Gap at charge neutrality of a Dirac cone in a centred rectangular superlattice with plane group c2mm

In the infinite plane, H = σ·p + U + mσz with p = −i∇ and

U = 0.6 C₁
m = 0.2
C₁ = cos x cos y

The coordinates are the phases of the reciprocal basis vectors b₁ and b₂, the second anticlockwise of the first, and energies are in units of ħ|b₁| times the cone's velocity. Reciprocal vectors G = (h, j) have integer entries with h + j even, and |G|² = h² + 0.75j². Number the bands in order as …, −1, 1, …, continuing from the bare cones. Bound Δ = min E₁(k) − max E₋₁(k).

Bounds, including those on ‖W‖ and |k| below, are rounded outwards (lower ones down, upper ones up). Percentages and bounds on Δ come from the printed numbers.

Term-by-term estimates bound the two entries of W = U + mσz: −0.4 ≤ 0.2 + 0.6 C₁ ≤ 0.8 and −0.8 ≤ −0.2 + 0.6 C₁ ≤ 0.4. So ‖W‖ ≤ 0.8.

H has no lowest level, so a truncated matrix A gives no bound by itself. In the window |E| < 0.85, and for |k| ≤ 0.875, an omitted wave keeps a margin d = |G| − 0.875 − 0.8 − 0.85. If every d is positive, the omitted block of H − E has an inverse between ±1/d, even while W is being switched on. So by the Schur complement, with N states kept, bands −1 and 1 lie between levels N/2 and N/2 + 1 of A − R and the same levels of A + R, where R = Σ W|p⟩⟨p|W/d over the omitted states. A bound counts only if it falls inside the window. Where a coarse search puts the edges:

states | least d | E₋₁ at Γ, in A | certified | E₁ at Γ, in A | certified
18 | (√7 − 0.875) − 1.65 ≈ 0.12 | −0.1795 | [−0.190, −0.168] | 0.1795 | [0.168, 0.190]
46 | (√15.75 − 0.875) − 1.65 ≈ 1.44 | −0.17923 | [−0.17923, −0.17922] | 0.17923 | [0.17922, 0.17923]

In A, E₋₁ is too low with 18 states, and E₁ is too high with 18 states. The lattice's symmetries, with the spin turned to match and time reversed for each reflection, leave 1/4 of the zone, a quadrilateral with corners Γ = (0, 0), (0, 1), (7/8, 0) and (1/8, 1).

k | bare cones | E₋₁ | E₁
Γ | 0, 0 | [−0.180, −0.179] | [0.179, 0.180]
(1/2, 1/2) | −0.66, 0.66 | [−0.612, −0.611] | [0.611, 0.612]
(0, 1) | −0.87, 0.87 | [−0.739, −0.738] | [0.738, 0.739]
(7/8, 0) | −0.88, 0.88 | [−0.723, −0.722] | [0.722, 0.723]

A is affine in k. On a triangle, the top Ritz value of A + R in the centre's states up to band −1 is convex, and so greatest at a corner. Six triangles give E₋₁ ≤ −0.067:

corners | top Ritz value there
Γ, (0, 1), (1/16, 1/2) | −0.067, −0.694, −0.440
Γ, (7/16, 0), (1/2, 1/2) | −0.083, −0.410, −0.582
Γ, (1/2, 1/2), (1/16, 1/2) | −0.083, −0.583, −0.405
(1/16, 1/2), (0, 1), (1/8, 1) | −0.432, −0.731, −0.714
(1/16, 1/2), (1/2, 1/2), (1/8, 1) | −0.426, −0.554, −0.680
(7/16, 0), (7/8, 0), (1/2, 1/2) | −0.430, −0.681, −0.554

For E₁, add to A − R a large multiple of the projector on the centre's states up to band −1. By its rank, the least eigenvalue is still at most the level that bounds E₁. That is concave, and so least at a corner. Six triangles give E₁ ≥ 0.067:

corners | least eigenvalue there
Γ, (0, 1), (1/16, 1/2) | 0.067, 0.692, 0.440
Γ, (7/16, 0), (1/2, 1/2) | 0.083, 0.410, 0.581
Γ, (1/2, 1/2), (1/16, 1/2) | 0.082, 0.582, 0.405
(1/16, 1/2), (0, 1), (1/8, 1) | 0.432, 0.731, 0.714
(1/16, 1/2), (1/2, 1/2), (1/8, 1) | 0.426, 0.553, 0.679
(7/16, 0), (7/8, 0), (1/2, 1/2) | 0.430, 0.681, 0.553

Conversely, E₋₁ ≥ −0.179229 at Γ and E₁ ≤ 0.179229 there too, so Δ ≤ 0.358458. The slack is the distance to that, as a share of its size. Now bisect the worst cell repeatedly, each half keeping its parent's bound if that is better.

triangles | max E₋₁ ≤ | min E₁ ≥ | Δ ≥ | slack | time
6 + 6 | −0.067 | 0.067 | 0.134 | 63% | 56 ms
24 + 24 | −0.172 | 0.172 | 0.344 | 4.0% | 0.3 s
100 + 100 | −0.179222 | 0.179222 | 0.358444 | 0.0039% | 1.0 s

So 0.358444 ≤ Δ ≤ 0.358458. Discarding the cells whose bounds rule them out puts the maximum within 0.0035 of Γ and the minimum within 0.0035 of Γ, up to symmetry.